# Selected configuration interaction with a rigorous bound on everything left out: 6 electrons in 5 orbitals of diaziridine

Diaziridine (CH₄N₂, SMILES C1NN1, with its heavy atoms numbered from the left). Bond lengths in Å: N2–N3 1.45; N3–H7 1.02. We keep 6 electrons in 5 localized RHF/6-31G orbitals, and freeze the other 18. Filled in the mean field: 1 = σ(N3–H7), 2 = σ(N2–N3), 3 = sp(N3). Empty: 4 = σ*(N2–N3), 5 = σ*(N3–H7). The exchange integrals (pq|pq) listed below are rounded up, to keep the repulsion positive.

H = Σ h_pq E_pq + ½ Σ (pq|rs) (E_pq E_rs − δ_qr E_ps), where E_pq = a†_p↑ a_q↑ + a†_p↓ a_q↓. It is defined by these rounded integrals, in units of 5 millihartree, with h_pq = h_qp and (pq|rs) = (qp|rs) = (rs|pq). Any others are zero.
h11 = −703, h22 = −667, h33 = −654, h44 = −514, h55 = −479, h12 = −38, h13 = −34, h14 = 9, h15 = −102, h23 = −29, h24 = 103, h34 = 6, h35 = −1, h45 = −5
(11|11) = 154, (11|22) = 92, (11|33) = 103, (11|44) = 95, (11|55) = 136, (22|22) = 136, (22|33) = 98, (22|44) = 131, (22|55) = 85, (33|33) = 155, (33|44) = 103, (33|55) = 98, (44|44) = 135, (44|55) = 88, (55|55) = 133
(12|12) = 6, (13|13) = 6, (14|14) = 6, (15|15) = 35, (23|23) = 7, (24|24) = 39, (25|25) = 4, (34|34) = 9, (35|35) = 7, (45|45) = 5
(11|12) = 3, (11|13) = 3, (11|14) = −1, (11|15) = 11, (11|23) = −2, (11|24) = −27, (11|25) = 5, (11|34) = 5, (11|35) = 8, (22|12) = 7, (22|13) = −1, (22|14) = −7, (22|15) = 21, (22|23) = 5, (22|34) = −9, (22|35) = −4, (22|45) = −1, (33|12) = −1, (33|13) = 6, (33|14) = 4, (33|15) = 28, (33|23) = 5, (33|24) = −31, (33|25) = −4, (33|34) = 1, (33|35) = −3, (33|45) = 7, (44|12) = 5, (44|14) = −5, (44|15) = 24, (44|23) = 3, (44|25) = −1, (44|34) = −6, (44|35) = −3, (55|12) = 1, (55|13) = 1, (55|15) = 2, (55|24) = −24, (55|25) = 4, (55|34) = 3, (55|35) = 6, (55|45) = 1
(12|13) = −1, (12|14) = −5, (12|15) = 3, (12|23) = 1, (12|24) = −2, (12|25) = 3, (12|34) = −2, (12|45) = −3, (13|14) = 2, (13|15) = 4, (13|23) = −1, (13|24) = −2, (13|34) = 2, (13|35) = 4, (13|45) = 1, (14|15) = −1, (14|23) = −2, (14|24) = −1, (14|25) = −3, (14|34) = 3, (14|35) = 1, (14|45) = 4, (15|23) = 1, (15|24) = −12, (15|25) = −2, (15|34) = 1, (15|35) = −2, (15|45) = 2, (23|24) = −3, (23|34) = −6, (23|35) = −2, (24|25) = −1, (24|34) = −2, (24|45) = −2, (25|35) = 1, (25|45) = −3, (34|35) = 3, (34|45) = 1

Proved bounds are rounded outwards, and the gaps between them come from the printed numbers. Means, estimates and other approximate numbers below are rounded one at a time, so a list of them can miss its exact total in the last digit, and one that shows as zero may just be small.

Let E be the lowest energy of 6 electrons with total spin 0. Diagonalizing H among a few configurations gives an upper bound, and second-order perturbation theory estimates what the others add. The aim is to turn that estimate into a lower bound, without using any matrix element between two of the others. Write n1 = E_11, T12 = E_12 + E_21 and so on.

## A cheap bound that depends only on the occupations

Let δn = n − (2, 2, 2, 0, 0), and let X_pq be δn_p for p = q and T_pq for p < q. Let W = ½ Σ (pq|rs) X_pq X_rs, summed over p ≤ q and r ≤ s. Then H − W is a one-electron operator, which is h plus the mean field's Hartree potential, less its Hartree energy and the self-interaction ½ Σ (pr|rq) E_pq:
H − W = −2569 − 108.5 δn1 − 111 δn2 − 34 δn3 + 47 δn4 + 67 δn5 − 23 T12 − 23.5 T13 + 3 T14 + 6 T15 − 17 T23 − 6 T24 + 0.5 T25 + 3 T34 − 3 T35 + 6 T45
Completing the square on each T in W leaves a screened repulsion between the δn alone. Rounded, with its diagonal lowered until an exact Cholesky factorization shows that W − W′ is a sum of squares, it is
W′ = 54.5 δn1² + 53.5 δn2² + 54.5 δn3² + 54 δn4² + 49.5 δn5² + 89 δn1 δn2 + 90 δn1 δn3 + 90 δn1 δn4 + 100 δn1 δn5 + 88 δn2 δn3 + 105 δn2 δn4 + 87 δn2 δn5 + 91 δn3 δn4 + 89 δn3 δn5 + 89 δn4 δn5
Squaring a_p ± a_q and its adjoint shows that ±T_pq is at most n_p + n_q, at most 4 − n_p − n_q, and so at most 2. Bound each T in H − W by the first of these if the mean field puts fewer than two electrons in p and q, by the second if it puts more, and otherwise by 2. Then H ≥ M, where
M = −2612 − 62 δn1 − 71 δn2 + 6.5 δn3 + 41 δn4 + 61 δn5 + W′

From here on, write the occupations in a row, and measure energies from that of the mean-field determinant 22200, which is −2469. M is −143 there, so it is a poor bound by itself. But it is positive for most occupations, and only eight of the 45 ways to occupy the orbitals with this spin have M ≤ 0:
22200: −143, 22110: −91, 22101: −73.5, 22020: −4, 22011: −3.5, 21210: −28.5, 12210: −21.5, 12201: −16

## Completing the square on the coupling

Let P project on some chosen occupations, with all their spin couplings, and Q on the rest. Take an energy L below the M of all the rest, and let D = Q (M − L) Q and C = Q H P. Then
H − L = (D + C)† D⁻¹ (D + C) + Q (H − M) Q + [P (H − L) P − C† D⁻¹ C].
The first two terms are nonnegative, so E ≥ L whenever the small matrix in brackets is. That matrix is second-order perturbation theory, with M in its denominators in place of the true energies. In each round below, the matrix in brackets was checked to be positive in exact arithmetic, and the upper bound, which is the lowest eigenvalue of PHP rounded up, was checked too. We stop if the two bounds differ by less than 1 millihartree plus 12% of the upper bound's size. Start with P as the occupations just listed.

## Round 1

P has eight states. The upper bound is −0.45, and the highest L that works is −27.16. The lowest eigenvector x of the matrix in brackets has its main weights of about 1.00 on 22200.
For the main occupations outside P, the table shows the length v of the part of Hx that has them, the mean energy H̄ of that part, and how much it lowers the energy of x in perturbation theory and in the bound. The table has up to ten of them, those for which its last column is largest.

| occupations | v | H̄ | M | v²/(H̄ − L) | v²/(M − L) |
| --- | --- | --- | --- | --- | --- |
| 22002 | 7.33 | 356.0 | 26 | 0.14 | 1.01 |
| 21201 | 1.66 | 200.0 | 5 | 0.01 | 0.09 |
| 21120 | 3.80 | 274.0 | 23.5 | 0.05 | 0.29 |
| 20220 | 38.74 | 333.0 | 91 | 4.17 | 12.70 |
| 20202 | 4.01 | 491.0 | 185 | 0.03 | 0.08 |
| 12120 | 3.72 | 324.0 | 47.5 | 0.04 | 0.19 |
| 12102 | 3.43 | 323.0 | 53.5 | 0.03 | 0.15 |
| 11211 | 21.47 | 411.8 | 99.5 | 1.05 | 3.64 |
| 02220 | 5.95 | 443.0 | 137 | 0.08 | 0.22 |
| 02202 | 34.96 | 381.0 | 119 | 2.99 | 8.36 |

Summed over everything outside P, with unrounded values, the energy of x is lowered by about 8.65 in perturbation theory and by 26.89 in the bound.
In the table, the difference is largest for 20220, 11211 and 02202, so move those into P.

## Round 2

P has twelve states. The upper bound is −8.73, and the highest L that works is −14.58. The lowest eigenvector x of the matrix in brackets has its main weights of about 0.95 on 22200 and 0.02 on 20220.

| occupations | v | H̄ | M | v²/(H̄ − L) | v²/(M − L) |
| --- | --- | --- | --- | --- | --- |
| 22002 | 7.12 | 356.0 | 26 | 0.14 | 1.25 |
| 21201 | 5.40 | 200.0 | 5 | 0.14 | 1.49 |
| 21120 | 11.07 | 274.0 | 23.5 | 0.42 | 3.22 |
| 12120 | 3.31 | 324.0 | 47.5 | 0.03 | 0.18 |
| 12111 | 3.02 | 289.1 | 36 | 0.03 | 0.18 |
| 12102 | 9.91 | 323.0 | 53.5 | 0.29 | 1.44 |
| 11220 | 6.80 | 341.0 | 95 | 0.13 | 0.42 |
| 11202 | 6.45 | 389.0 | 133 | 0.10 | 0.28 |
| 02220 | 5.02 | 443.0 | 137 | 0.06 | 0.17 |
| 00222 | 9.81 | 712.0 | 357 | 0.13 | 0.26 |

Summed over everything outside P, with unrounded values, the energy of x is lowered by about 1.59 in perturbation theory and by 9.27 in the bound.
In the table, the difference is largest for 22002, 21201, 21120 and 12102, so move those into P.

## Round 3

P has 16 states. The upper bound is −9.16, and the highest L that works is −10.45. The lowest eigenvector x of the matrix in brackets has its main weights of about 0.97 on 22200.

Summed over everything outside P, with unrounded values, the energy of x is lowered by about 0.44 in perturbation theory and by 1.44 in the bound.
The two bounds are now close, so stop here.

## Result

So −2479.45 ≤ E ≤ −2478.16 is proved for this Hamiltonian. The window is 1.29 wide (about 6.5 millihartree), against the 9.16 by which the upper bound lies below the mean-field determinant. Diagonalizing in floating point gives E ≈ −2478.57, which isn't part of the proof.

# The same method for 6 electrons in 5 orbitals of diaziridine with its N2–N3 bond stretched to 1.80 Å

Diaziridine (CH₄N₂, SMILES C1NN1, with its heavy atoms numbered from the left), with its N2–N3 bond stretched from 1.45 to 1.80 Å. Bond lengths in Å: N3–H7 1.02. We keep 6 electrons in 5 localized RHF/6-31G orbitals, and freeze the other 18. Filled in the mean field: 1 = σ(N3–H7), 2 = σ(N2–N3), 3 = sp(N3). Empty: 4 = σ*(N2–N3), 5 = σ*(N3–H7). The exchange integrals (pq|pq) listed below are rounded up, to keep the repulsion positive.

H = Σ h_pq E_pq + ½ Σ (pq|rs) (E_pq E_rs − δ_qr E_ps), where E_pq = a†_p↑ a_q↑ + a†_p↓ a_q↓. It is defined by these rounded integrals, in millihartree, with h_pq = h_qp and (pq|rs) = (qp|rs) = (rs|pq). Any others are zero.
h11 = −3436, h22 = −2760, h33 = −3208, h44 = −2470, h55 = −2315, h12 = −111, h13 = −209, h14 = 37, h15 = −467, h23 = −118, h24 = 584, h25 = −7, h34 = 33, h35 = −22, h45 = −5
(11|11) = 771, (11|22) = 421, (11|33) = 510, (11|44) = 445, (11|55) = 681, (22|22) = 524, (22|33) = 445, (22|44) = 535, (22|55) = 385, (33|33) = 776, (33|44) = 480, (33|55) = 487, (44|44) = 581, (44|55) = 409, (55|55) = 663
(12|12) = 25, (13|13) = 27, (14|14) = 28, (15|15) = 173, (23|23) = 36, (24|24) = 189, (25|25) = 12, (34|34) = 46, (35|35) = 34, (45|45) = 18
(11|12) = 7, (11|13) = 22, (11|14) = −6, (11|15) = 54, (11|23) = −1, (11|24) = −149, (11|25) = 12, (11|34) = 12, (11|35) = 43, (22|12) = 24, (22|13) = 6, (22|14) = −22, (22|15) = 82, (22|23) = 25, (22|25) = 3, (22|34) = −30, (22|35) = −7, (22|45) = −5, (33|12) = −1, (33|13) = 24, (33|14) = 9, (33|15) = 141, (33|23) = 13, (33|24) = −174, (33|25) = −10, (33|34) = 2, (33|35) = −24, (33|45) = 20, (44|12) = 17, (44|13) = 11, (44|14) = −17, (44|15) = 103, (44|23) = 16, (44|34) = −24, (44|35) = −6, (44|45) = −1, (55|12) = 2, (55|13) = 10, (55|14) = −2, (55|15) = 7, (55|23) = 1, (55|24) = −133, (55|25) = 10, (55|34) = 8, (55|35) = 34, (55|45) = 4
(12|13) = −2, (12|14) = −25, (12|15) = 7, (12|23) = 14, (12|24) = −1, (12|25) = 13, (12|34) = −16, (12|35) = −1, (12|45) = −16, (13|14) = 4, (13|15) = 20, (13|23) = −3, (13|24) = −13, (13|34) = 7, (13|35) = 22, (13|45) = 2, (14|15) = −3, (14|23) = −15, (14|24) = −3, (14|25) = −15, (14|34) = 18, (14|35) = 2, (14|45) = 19, (15|23) = 3, (15|24) = −60, (15|25) = −6, (15|35) = −14, (15|45) = 4, (23|24) = −6, (23|25) = 5, (23|34) = −38, (23|35) = −6, (23|45) = −8, (24|25) = −3, (24|34) = −9, (24|35) = −1, (24|45) = −5, (25|34) = −7, (25|35) = 3, (25|45) = −13, (34|35) = 9, (34|45) = 10, (35|45) = −1

Let E be the lowest energy of 6 electrons with total spin 0.

## A cheap bound that depends only on the occupations

Let δn = n − (2, 2, 2, 0, 0), and let X_pq be δn_p for p = q and T_pq for p < q. Let W = ½ Σ (pq|rs) X_pq X_rs, summed over p ≤ q and r ≤ s. Then H − W is a one-electron operator, which is h plus the mean field's Hartree potential, less its Hartree energy and the self-interaction ½ Σ (pr|rq) E_pq:
H − W = −11891 − 544 δn1 − 373 δn2 − 205.5 δn3 + 19 δn4 + 341 δn5 − 60.5 T12 − 137 T13 + 5.5 T14 + 29.5 T15 − 59 T23 − 24 T24 − 1.5 T25 + 13.5 T34 − 20.5 T35 + 22 T45
Completing the square on each T in W leaves a screened repulsion between the δn alone. Rounded, with its diagonal lowered until an exact Cholesky factorization shows that W − W′ is a sum of squares, it is
W′ = 262 δn1² + 223.5 δn2² + 257.5 δn3² + 241 δn4² + 233 δn5² + 403 δn1 δn2 + 424 δn1 δn3 + 423 δn1 δn4 + 470 δn1 δn5 + 396 δn2 δn3 + 454 δn2 δn4 + 389 δn2 δn5 + 421 δn3 δn4 + 423 δn3 δn5 + 414 δn4 δn5
Squaring a_p ± a_q and its adjoint shows that ±T_pq is at most n_p + n_q, at most 4 − n_p − n_q, and so at most 2. Bound each T in H − W by the first of these if the mean field puts fewer than two electrons in p and q, by the second if it puts more, and otherwise by 2. Then H ≥ M, where
M = −12080 − 346.5 δn1 − 253.5 δn2 − 9.5 δn3 − 3 δn4 + 319 δn5 + W′

From here on, write the occupations in a row, and measure energies from that of the mean-field determinant 22200, which is −11409. M is −671 there, so it is a poor bound by itself. But it is positive for most occupations, and only twelve of the 45 ways to occupy the orbitals with this spin have M ≤ 0:
22200: −671, 22110: −587, 22101: −275, 22020: −348, 22011: −106, 21210: −410, 21201: −31, 21120: −323, 21111: −14, 20220: −128, 12210: −247.5, 12120: −101.5

## Completing the square on the coupling

In each round below, the matrix in brackets was checked to be positive in exact arithmetic, and the upper bound, which is the lowest eigenvalue of PHP rounded up, was checked too. Start with P as the occupations just listed.

## Round 1

P has 13 states. The upper bound is −43.7, and the highest L that works is −107.7. The lowest eigenvector x of the matrix in brackets has its main weights of about 0.95 on 22200 and 0.04 on 20220.

| occupations | v | H̄ | M | v²/(H̄ − L) | v²/(M − L) |
| --- | --- | --- | --- | --- | --- |
| 22002 | 32.1 | 1873 | 256 | 0.5 | 2.8 |
| 20211 | 12.7 | 1201 | 248 | 0.1 | 0.5 |
| 12201 | 6.4 | 1092 | 19.5 | 0.0 | 0.3 |
| 12102 | 17.1 | 1655 | 412.5 | 0.2 | 0.6 |
| 11220 | 45.1 | 1078 | 21.5 | 1.7 | 15.7 |
| 11211 | 87.4 | 1614 | 285.5 | 4.4 | 19.4 |
| 02220 | 19.1 | 1712 | 336 | 0.2 | 0.8 |
| 02211 | 10.9 | 1616 | 488 | 0.1 | 0.2 |
| 02202 | 167.9 | 1910 | 760 | 14.0 | 32.5 |
| 00222 | 35.9 | 2751 | 1323 | 0.5 | 0.9 |

Summed over everything outside P, with unrounded values, the energy of x is lowered by about 21.9 in perturbation theory and by 74.5 in the bound.
In the table, the difference is largest for 11220, 11211 and 02202, so move those into P.

## Round 2

P has 17 states. The upper bound is −62.2, and the highest L that works is −74.7. The lowest eigenvector x of the matrix in brackets has its main weights of about 0.93 on 22200 and 0.04 on 20220.

| occupations | v | H̄ | M | v²/(H̄ − L) | v²/(M − L) |
| --- | --- | --- | --- | --- | --- |
| 22002 | 35.2 | 1873 | 256 | 0.6 | 3.7 |
| 21102 | 8.0 | 1740 | 415 | 0.0 | 0.1 |
| 21021 | 5.3 | 1682 | 158 | 0.0 | 0.1 |
| 20211 | 8.2 | 1201 | 248 | 0.1 | 0.2 |
| 20121 | 11.9 | 1567 | 268 | 0.1 | 0.4 |
| 12201 | 18.4 | 1092 | 19.5 | 0.3 | 3.6 |
| 12102 | 51.3 | 1655 | 412.5 | 1.5 | 5.4 |
| 11202 | 19.4 | 1726 | 669.5 | 0.2 | 0.5 |
| 02220 | 19.6 | 1712 | 336 | 0.2 | 0.9 |
| 00222 | 60.7 | 2751 | 1323 | 1.3 | 2.6 |

Summed over everything outside P, with unrounded values, the energy of x is lowered by about 4.6 in perturbation theory and by 18.5 in the bound.
In the table, the difference is largest for 22002, 12201, 12102 and 00222, so move those into P.

## Round 3

P has 21 states. The upper bound is −64.8, and the highest L that works is −67.5. The lowest eigenvector x of the matrix in brackets has its main weights of about 0.94 on 22200 and 0.04 on 20220.

Summed over everything outside P, with unrounded values, the energy of x is lowered by about 0.8 in perturbation theory and by 2.9 in the bound.
The two bounds are now close, so stop here.

## Result

So −11476.5 ≤ E ≤ −11473.8 is proved for this Hamiltonian. The window is 2.7 millihartree wide, against the 64.8 by which the upper bound lies below the mean-field determinant. Diagonalizing in floating point gives E ≈ −11474.6, which isn't part of the proof.

# The same method for 6 electrons in 5 orbitals of diaziridine with its N2–N3 bond stretched to 2.20 Å

Diaziridine (CH₄N₂, SMILES C1NN1, with its heavy atoms numbered from the left), with its N2–N3 bond stretched from 1.45 to 2.20 Å. Bond lengths in Å: C–N2, C–N3 1.46; N3–H7 1.02. We keep 6 electrons in 5 localized RHF/6-31G orbitals, and freeze the other 18. Filled in the mean field: 1 = σ(N3–H7), 2 = σ(C–N2–N3), 3 = sp(N3). Empty: 4 = σ*(N2–N3), 5 = σ*(N3–H7). The exchange integrals (pq|pq) listed below are rounded up, to keep the repulsion positive.

H = Σ h_pq E_pq + ½ Σ (pq|rs) (E_pq E_rs − δ_qr E_ps), where E_pq = a†_p↑ a_q↑ + a†_p↓ a_q↓. It is defined by these rounded integrals, in millihartree, with h_pq = h_qp and (pq|rs) = (qp|rs) = (rs|pq). Any others are zero.
h11 = −3340, h22 = −2777, h33 = −3146, h44 = −2389, h55 = −2259, h12 = −92, h13 = −198, h14 = 46, h15 = −444, h23 = −115, h24 = 523, h25 = −9, h34 = 40, h35 = −22, h45 = 26
(11|11) = 759, (11|22) = 381, (11|33) = 515, (11|44) = 414, (11|55) = 676, (22|22) = 529, (22|33) = 400, (22|44) = 463, (22|55) = 353, (33|33) = 777, (33|44) = 448, (33|55) = 489, (44|44) = 517, (44|55) = 384, (55|55) = 661
(12|12) = 16, (13|13) = 30, (14|14) = 26, (15|15) = 174, (23|23) = 25, (24|24) = 137, (25|25) = 9, (34|34) = 45, (35|35) = 35, (45|45) = 16
(11|12) = 8, (11|13) = 25, (11|14) = −9, (11|15) = 49, (11|23) = −1, (11|24) = −132, (11|25) = 10, (11|34) = 2, (11|35) = 43, (11|45) = −2, (22|12) = 12, (22|13) = −1, (22|14) = −16, (22|15) = 69, (22|23) = 15, (22|25) = 4, (22|34) = −26, (22|35) = −10, (22|45) = −6, (33|12) = −5, (33|13) = 23, (33|14) = −3, (33|15) = 145, (33|23) = 17, (33|24) = −154, (33|25) = −9, (33|35) = −22, (33|45) = 2, (44|12) = 9, (44|13) = 12, (44|14) = −7, (44|15) = 92, (44|23) = 9, (44|25) = 2, (44|34) = −12, (44|35) = −2, (44|45) = −1, (55|12) = 3, (55|13) = 11, (55|14) = −7, (55|15) = 6, (55|23) = 2, (55|24) = −118, (55|25) = 8, (55|34) = 2, (55|35) = 35
(12|14) = −18, (12|15) = 3, (12|23) = 7, (12|25) = 9, (12|34) = −12, (12|35) = 2, (12|45) = −12, (13|15) = 19, (13|23) = −2, (13|24) = −9, (13|35) = 24, (14|15) = −2, (14|23) = −11, (14|24) = 3, (14|25) = −11, (14|34) = 17, (14|35) = −1, (14|45) = 17, (15|23) = 4, (15|24) = −51, (15|25) = −3, (15|34) = −1, (15|35) = −14, (15|45) = −2, (23|24) = −8, (23|25) = 2, (23|34) = −30, (23|35) = −6, (23|45) = −6, (24|25) = −1, (24|34) = −3, (24|45) = 3, (25|34) = −6, (25|35) = 3, (25|45) = −10, (34|35) = 1, (34|45) = 10

Let E be the lowest energy of 6 electrons with total spin 0.

## A cheap bound that depends only on the occupations

Let δn = n − (2, 2, 2, 0, 0), and let X_pq be δn_p for p = q and T_pq for p < q. Let W = ½ Σ (pq|rs) X_pq X_rs, summed over p ≤ q and r ≤ s. Then H − W is a one-electron operator, which is h plus the mean field's Hartree potential, less its Hartree energy and the self-interaction ½ Σ (pr|rq) E_pq:
H − W = −11845 − 532.5 δn1 − 515 δn2 − 218 δn3 − 109.5 δn4 + 329.5 δn5 − 71 T12 − 133 T13 − T14 + 29.5 T15 − 69 T23 − 20 T24 − 5 T25 + 2 T34 − 22 T35 + 15.5 T45
Completing the square on each T in W leaves a screened repulsion between the δn alone. Rounded, with its diagonal lowered until an exact Cholesky factorization shows that W − W′ is a sum of squares, it is
W′ = 268.5 δn1² + 236 δn2² + 256 δn3² + 223.5 δn4² + 236 δn5² + 370 δn1 δn2 + 407 δn1 δn3 + 394 δn1 δn4 + 481 δn1 δn5 + 362 δn2 δn3 + 413 δn2 δn4 + 358 δn2 δn5 + 399 δn3 δn4 + 411 δn3 δn5 + 388 δn4 δn5
Squaring a_p ± a_q and its adjoint shows that ±T_pq is at most n_p + n_q, at most 4 − n_p − n_q, and so at most 2. Bound each T in H − W by the first of these if the mean field puts fewer than two electrons in p and q, by the second if it puts more, and otherwise by 2. Then H ≥ M, where
M = −12004 − 328.5 δn1 − 375 δn2 − 16 δn3 − 125 δn4 + 314 δn5 + W′

From here on, write the occupations in a row, and measure energies from that of the mean-field determinant 22200, which is −11419. M is −585 there, so it is a poor bound by itself. But it is positive for most occupations, and only nine of the 45 ways to occupy the orbitals with this spin have M ≤ 0:
22200: −585, 22110: −613.5, 22101: −174, 22020: −481, 22011: −112.5, 21210: −288.5, 21120: −320, 12210: −283.5, 12120: −251

## Completing the square on the coupling

In each round below, the matrix in brackets was checked to be positive in exact arithmetic, and the upper bound, which is the lowest eigenvalue of PHP rounded up, was checked too. Start with P as the occupations just listed.

## Round 1

P has nine states. The upper bound is −2.6, and the highest L that works is −143.1. The lowest eigenvector x of the matrix in brackets has its main weights of about 0.97 on 22200 and 0.02 on 21120.

| occupations | v | H̄ | M | v²/(H̄ − L) | v²/(M − L) |
| --- | --- | --- | --- | --- | --- |
| 22002 | 34.2 | 1858 | 399 | 0.6 | 2.2 |
| 21111 | 10.8 | 1199 | 115.5 | 0.1 | 0.5 |
| 20220 | 149.4 | 1028 | 101 | 19.1 | 91.4 |
| 12111 | 5.1 | 1285 | 42.5 | 0.0 | 0.1 |
| 12102 | 20.2 | 1632 | 479 | 0.2 | 0.7 |
| 11220 | 37.0 | 991 | 23 | 1.2 | 8.2 |
| 11211 | 91.0 | 1630 | 383.5 | 4.7 | 15.7 |
| 02220 | 28.4 | 1448 | 214 | 0.5 | 2.3 |
| 02202 | 170.7 | 1852 | 794 | 14.6 | 31.1 |
| 01122 | 25.7 | 2587 | 1051 | 0.2 | 0.6 |

Summed over everything outside P, with unrounded values, the energy of x is lowered by about 41.4 in perturbation theory and by 153.4 in the bound.
In the table, the difference is largest for 20220 and 02202, so move those into P.

## Round 2

P has eleven states. The upper bound is −36.6, and the highest L that works is −76.7. The lowest eigenvector x of the matrix in brackets has its main weights of about 0.04 on 22200, 0.30 on 22110, 0.19 on 21120, 0.03 on 20220, 0.40 on 12210 and 0.02 on 12120.
So L is now limited by a state that is unlike the mean field. What lowers it most is its coupling to 11220, whose M is 99.7 above L.

| occupations | v | H̄ | M | v²/(H̄ − L) | v²/(M − L) |
| --- | --- | --- | --- | --- | --- |
| 21111 | 15.6 | 1116 | 115.5 | 0.2 | 1.3 |
| 21021 | 16.9 | 1632 | 174 | 0.2 | 1.1 |
| 12201 | 15.2 | 1066 | 81 | 0.2 | 1.5 |
| 12111 | 28.9 | 1344 | 42.5 | 0.6 | 7.0 |
| 12012 | 25.6 | 2107 | 530.5 | 0.3 | 1.1 |
| 11220 | 180.1 | 991 | 23 | 30.4 | 325.3 |
| 02220 | 33.2 | 1448 | 214 | 0.7 | 3.8 |
| 02211 | 50.8 | 1461 | 432.5 | 1.7 | 5.1 |
| 02112 | 87.8 | 2148 | 745.5 | 3.5 | 9.4 |
| 01122 | 77.2 | 2587 | 1051 | 2.2 | 5.3 |

Summed over everything outside P, with unrounded values, the energy of x is lowered by about 41.5 in perturbation theory and by 365.5 in the bound.
In the table, the difference is largest for 11220, so move that into P.

## Round 3

P has twelve states. The upper bound is −36.6, and the highest L that works is −58.9. The lowest eigenvector x of the matrix in brackets has its main weights of about 0.97 on 22200.

| occupations | v | H̄ | M | v²/(H̄ − L) | v²/(M − L) |
| --- | --- | --- | --- | --- | --- |
| 22002 | 33.0 | 1858 | 399 | 0.6 | 2.4 |
| 21111 | 13.4 | 1108 | 115.5 | 0.2 | 1.0 |
| 12201 | 10.7 | 1066 | 81 | 0.1 | 0.8 |
| 12111 | 6.5 | 1098 | 42.5 | 0.0 | 0.4 |
| 12102 | 44.4 | 1632 | 479 | 1.2 | 3.7 |
| 11211 | 74.0 | 1603 | 383.5 | 3.3 | 12.4 |
| 11202 | 14.9 | 1863 | 887 | 0.1 | 0.2 |
| 02220 | 22.3 | 1448 | 214 | 0.3 | 1.8 |
| 02022 | 13.1 | 2752 | 858 | 0.1 | 0.2 |
| 00222 | 33.6 | 2878 | 1504 | 0.4 | 0.7 |

Summed over everything outside P, with unrounded values, the energy of x is lowered by about 6.4 in perturbation theory and by 24.2 in the bound.
In the table, the difference is largest for 12102 and 11211, so move those into P.

## Round 4

P has 15 states. The upper bound is −40.8, and the highest L that works is −49.4. The lowest eigenvector x of the matrix in brackets has its main weights of about 0.96 on 22200 and 0.02 on 20220.

Summed over everything outside P, with unrounded values, the energy of x is lowered by about 2.6 in perturbation theory and by 12.0 in the bound.
More rounds would narrow the window further, at the cost of a larger matrix. But we allow only four rounds, or five if the fourth is limited by a state that is unlike the mean field.

## Result

So −11468.4 ≤ E ≤ −11459.8 is proved for this Hamiltonian. The window is 8.6 millihartree wide, against the 40.8 by which the upper bound lies below the mean-field determinant. Diagonalizing in floating point gives E ≈ −11461.8, which isn't part of the proof.